A one-dimensional mixture of two Bose gases and one Fermi gas with contact repulsion

Spinless particles fill an infinite line, with ħ = 1, total density 1 and pair potentials λc δ(x − x′). We bound the ground-state energy per particle, E, at λ = 0.05, 0.1, 0.5 and 2.

Species | Density | Mass | c with A | c with B | c with C
A (boson) | 0.2 | 1 | 2 | 1 | 2
B (boson) | 0.6 | 0.5 | 1 | 5 | 4
C (fermion) | 0.2 | 0.5 | 2 | 4 | –

Bounds on E and e(γ) are rounded outwards (lower ones down, upper ones up). Gaps come from the printed numbers.

A Lieb–Liniger gas of density n, inverse mass μ and coupling g has the energy density μn³e(γ)/2, with γ = g/(μn). Here e rises from γ at weak coupling to π²/3, and is enclosed from its integral equation, at the unrounded γ. The lowest state of any symmetry is bosonic, so this is a lower bound for any set of species that share μ and g. Split H into such pieces, where the μ's of those that hold a species add to at most its 1/mass, and the g's of those that hold a pair to at most its λc. The pieces' energies add to a lower bound. Like fermions never meet, so their coupling counts as ∞.

λ | Piece | n | μ | g | γ | e(γ) ≥ | Energy
0.05 | ABC | 1 | 0.18 | 0.05 | 0.278 | 0.2206 | 0.01985
0.05 | AC | 0.4 | 0.054 | 0.05 | 2.31 | 1.154 | 0.00199
0.05 | BC | 0.8 | 0.42 | 0.15 | 0.446 | 0.3326 | 0.03576
0.05 | B | 0.6 | 1.4 | 0.05 | 0.0595 | 0.05359 | 0.00810
0.05 | C | 0.2 | 1.346 | ∞ | ∞ | 3.289 | 0.01771
So E ≥ 0.0834.
0.1 | ABC | 1 | 0.34 | 0.1 | 0.294 | 0.2319 | 0.03942
0.1 | AC | 0.4 | 0.11 | 0.1 | 2.27 | 1.141 | 0.00402
0.1 | BC | 0.8 | 0.78 | 0.3 | 0.481 | 0.3541 | 0.07071
0.1 | B | 0.6 | 0.88 | 0.1 | 0.189 | 0.1567 | 0.01489
0.1 | C | 0.2 | 0.77 | ∞ | ∞ | 3.289 | 0.01013
So E ≥ 0.1391.
0.5 | ABC | 1 | 0.52 | 0.5 | 0.962 | 0.6201 | 0.1612
0.5 | AC | 0.4 | 0.34 | 0.499 | 3.67 | 1.513 | 0.0165
0.5 | BC | 0.8 | 1.14 | 1.5 | 1.64 | 0.9198 | 0.2684
0.5 | A | 0.2 | 0.14 | 0.001 | 0.0357 | 0.03293 | 0.00002
0.5 | B | 0.6 | 0.34 | 0.5 | 2.45 | 1.196 | 0.0439
So E ≥ 0.490. Unused coupling: AC 0.001.
2 | ABC | 1 | 0.61 | 2 | 3.28 | 1.422 | 0.4337
2 | AC | 0.4 | 0.2 | 1.7 | 21.3 | 2.752 | 0.0176
2 | BC | 0.8 | 1.19 | 6 | 6.30 | 1.958 | 0.5965
2 | A | 0.2 | 0.19 | 0.3 | 7.89 | 2.136 | 0.0016
2 | B | 0.6 | 0.2 | 2 | 16.7 | 2.630 | 0.0568
So E ≥ 1.106. Unused coupling: AC 0.3.

From above, a group of species shares one Lieb–Liniger wavefunction, with μ averaged over its particles and g over its pairs. Groups that overlap are independent, and add the mean field λc n n′ for each two of their species. Separate domains divide the line; n is then the density inside one, and its energy is weighted by its share.

λ | Group | Domain (share) | n | μ | g | γ | e(γ) ≤ | Energy
0.05 | A | 1 (1) | 0.2 | 1 | 0.1 | 0.500 | 0.3660 | 0.00146
0.05 | B | 1 (1) | 0.6 | 2 | 0.25 | 0.208 | 0.1708 | 0.03689
0.05 | C | 1 (1) | 0.2 | 2 | ∞ | ∞ | 3.290 | 0.02632
Mean field adds 0.03400, so E ≤ 0.0987.
0.1 | A | 1 (1) | 0.2 | 1 | 0.2 | 1.00 | 0.6393 | 0.00256
0.1 | B | 1 (1) | 0.6 | 2 | 0.5 | 0.417 | 0.3137 | 0.06776
0.1 | C | 1 (1) | 0.2 | 2 | ∞ | ∞ | 3.290 | 0.02632
Mean field adds 0.06800, so E ≤ 0.1647.
0.5 | A | 1 (1) | 0.2 | 1 | 1 | 5.00 | 1.769 | 0.0071
0.5 | B | 1 (1) | 0.6 | 2 | 2.5 | 2.08 | 1.080 | 0.2333
0.5 | C | 1 (1) | 0.2 | 2 | ∞ | ∞ | 3.290 | 0.0263
Mean field adds 0.3400, so E ≤ 0.607.
2 | A | 1 (0.72) | 5/18 | 1 | 4 | 14.4 | 2.549 | 0.0197
2 | B | 1 (0.72) | 5/6 | 2 | 10 | 6.00 | 1.919 | 0.7996
2 | C | 2 (0.28) | 5/7 | 2 | ∞ | ∞ | 3.290 | 0.3357
Mean field adds 0.3333, so E ≤ 1.489.

Method | λ = 0.05 | λ = 0.1 | λ = 0.5 | λ = 2
E ≥, pieces of one species (0.02 s per λ) | 0.0646 | 0.0966 | 0.266 | 0.507
E ≥, pieces of up to two species (0.05 s) | 0.0822 | 0.1367 | 0.472 | 1.033
E ≥, pieces of up to three species (0.07 s) | 0.0834 | 0.1391 | 0.490 | 1.106
E ≤, all independent | 0.0987 | 0.1647 | 0.607 | 1.868
E ≤, one group | 2.9609 | 2.9609 | 2.961 | 2.961
E ≤, all apart | 0.2179 | 0.3274 | 0.864 | 1.716
E ≤, best grouping | 0.0987 | 0.1647 | 0.607 | 1.489
best gap/upper bound | 16% | 16% | 19% | 26%